Closed-form bounds for a C₂₂H₁₆ hydrocarbon with four hexagons in the Hubbard model

The molecule is C₂₂H₁₆, with the SMILES C=Cc1ccc2c(ccc3ccccc32)c1-c1ccccc1. Its 22 carbons, numbered in that order, have one π orbital each, and the 25 bonds are 1–2–…–15, 16–17–…–22, 3–16, 6–15, 7–16, 10–15 and 17–22. The Hamiltonian is H = −t Σ hᵢⱼ + U Σ nᵢ↑nᵢ↓, where hᵢⱼ = Σσ (c†ᵢσ cⱼσ + h.c.) hops along a bond. Here t = 1 and U = 2.4, so energies are in units of t.

We bracket E₀, the lowest energy of this finite lattice model with 22 π electrons, from the bond graph and its spectrum. Working figures are rounded, while bounds come from interval arithmetic.

Bounds are rounded outwards (lower ones down, upper ones up), and working figures to the nearest. Gaps and percentages come from the printed bounds, and a percentage after “at least” is rounded down.

The graph is bipartite, with the 11 atoms 1, 3, 5, 7, 9, 11, 13, 15, 17, 19 and 21 on one sublattice and 11 on the other, so by Lieb's theorem the ground state has spin 0. Its adjacency matrix A has no zero eigenvalues, and the eigenvalues are ±x, where y = x² solves y¹¹ − 25y¹⁰ + 265y⁹ − … − 100 = 0. So x = 2.511, 2.205, 1.936, 1.618, 1.471, 1.297, 1 (three times), 0.618 and 0.489. Dropping the repulsion gives E₀ ≥ −2Σx ≥ −30.291.

At half filling the repulsion equals 1.2Σ(nᵢ − 1)². Shared equally among each atom's bonds, it leaves 25 dimers, whose lowest states are singlets at w/2 − √(w²/4 + 4), with w the mean of 2.4/degree over the two ends.

degrees | bonds | w | energy ≥
1 and 2 | 1 | 9/5 | −1.2932
2 and 2 | 9 | 6/5 | −1.4881
2 and 3 | 9 | 1 | −1.5616
3 and 3 | 6 | 4/5 | −1.6397

These add up to −38.5787, worse than dropping the repulsion. Give each atom all of its repulsion and half of each hop. Its d neighbours act as one orbital with hopping √d/2, so that star's lowest energy is 0.6 − √(0.36 + d). With one of degree 1, 14 of degree 2 and seven of degree 3, E₀ ≥ −0.5662 − 14×0.9363 − 7×1.2331 = −22.3061.

Langer and Mattis's bound splits H − 13.2 by spin, into two copies of Tσ + 0.6Σsᵢ(nᵢσ − ½), where Tσ is one spin's hopping and sᵢ = 2nᵢ,−σ − 1 = ±1 is conserved. With s the diagonal matrix of those signs, each is at least −½tr√(A² + 0.36 − 0.6(As + sA)). Changing sign on one sublattice reverses only the last term, so by concavity it can be dropped:
E₀ ≥ 13.2 − tr√(A² + 0.36) ≈ 13.2 − 2(2.582 + 2.285 + 2.027 + 1.726 + 1.589 + 1.429 + 3×1.166 + 0.861 + 0.774) = −20.342, and the certified bound is E₀ ≥ −20.343.

For upper bounds, let the two spins fill the negative levels of −A with opposite staggered potentials ±Δ. At Δ = 0.4, with ω = √(x² + Δ²), each eigenvalue ±x contributes −x²/ω to the hopping energy and Δ/ω to the total staggered moment.

x | eigenvalues | ω | x²/ω | Δ/ω
2.511 | 2 | 2.543 | 2.479 | 0.157
2.205 | 2 | 2.241 | 2.170 | 0.178
1.936 | 2 | 1.977 | 1.896 | 0.202
1.618 | 2 | 1.667 | 1.570 | 0.240
1.471 | 2 | 1.524 | 1.420 | 0.262
1.297 | 2 | 1.357 | 1.240 | 0.295
1.000 | 6 | 1.077 | 0.929 | 0.371
0.618 | 2 | 0.736 | 0.519 | 0.543
0.489 | 2 | 0.632 | 0.378 | 0.633

The hopping energy is −28.918, and the moment per atom is m = 0.3294. Each atom's double occupancy is (1 − mᵢ²)/4, and uneven moments only lower the total, so this spin-density wave's repulsion is at most 13.2(1 − m²) ≈ 11.768, and E₀ ≤ −17.149. A self-consistent unrestricted determinant reaches −17.187, with |n↑ − n↓| = 0.60 (1), 0.45 (2), 0.37 (4), 0.36 (5, 9), 0.35 (8), 0.34 (16), 0.33 (11), 0.32 (14), 0.30 (3, 13, 18, 22), 0.29 (12, 20), 0.27 (6, 19, 21), 0.25 (7), 0.24 (15) and 0.23 (10, 17) on the atoms in brackets.

The free determinant Φ can also be mixed with Σ(nᵢ↑ − ½)(nᵢ↓ − ½)Φ. Φ's bond orders pᵢⱼ = (sign A)ᵢⱼ are 0.902 (1–2), 0.421 (2–3), 0.578 (3–4), 0.593 (3–16), 0.710 (4–5), 0.576 (5–6), 0.543 (6–7), 0.465 (6–15), 0.517 (7–8), 0.538 (7–16), 0.768 (8–9), 0.509 (9–10), 0.574 (10–11), 0.540 (10–15), 0.707 (11–12), 0.622 (12–13), 0.702 (13–14), 0.588 (14–15), 0.397 (16–17), 0.609 (17–18), 0.679 (18–19) and 0.658 (19–20) up to symmetry. Before rounding, they have Σp⁴ = 4.145 over all pairs and Σp³ = 6.102 over bonds. By Wick's theorem the new state has norm² v = (22 + 2×4.145)/16 = 1.893, and lies (30.290 + 2×6.102)/(4v) = 5.612 above Φ. This two-state mixture has about −17.090 + 2.806 − √(2.806² + 5.76v), and gives E₀ ≤ −18.617.

With the two-state mixture, −20.343 ≤ E₀ ≤ −18.617, a gap of 9.3% of that state's binding energy from separate atoms. A matrix-product state of bond dimension 200 reaches −19.209, so at least 34% of that gap is on the upper side. The ground state is also a trial state at any other U′, with energy E₀ + (U′ − 2.4)D, where D = Σ⟨nᵢ↑nᵢ↓⟩. Langer and Mattis's bound is −25.406 at U′ = 1 and −15.313 at U′ = 4.5, so (−15.313 + 19.209)/2.1 ≤ D ≤ (−19.209 + 25.406)/1.4. The mean double occupancy D/22 therefore lies between 0.084 and 0.202.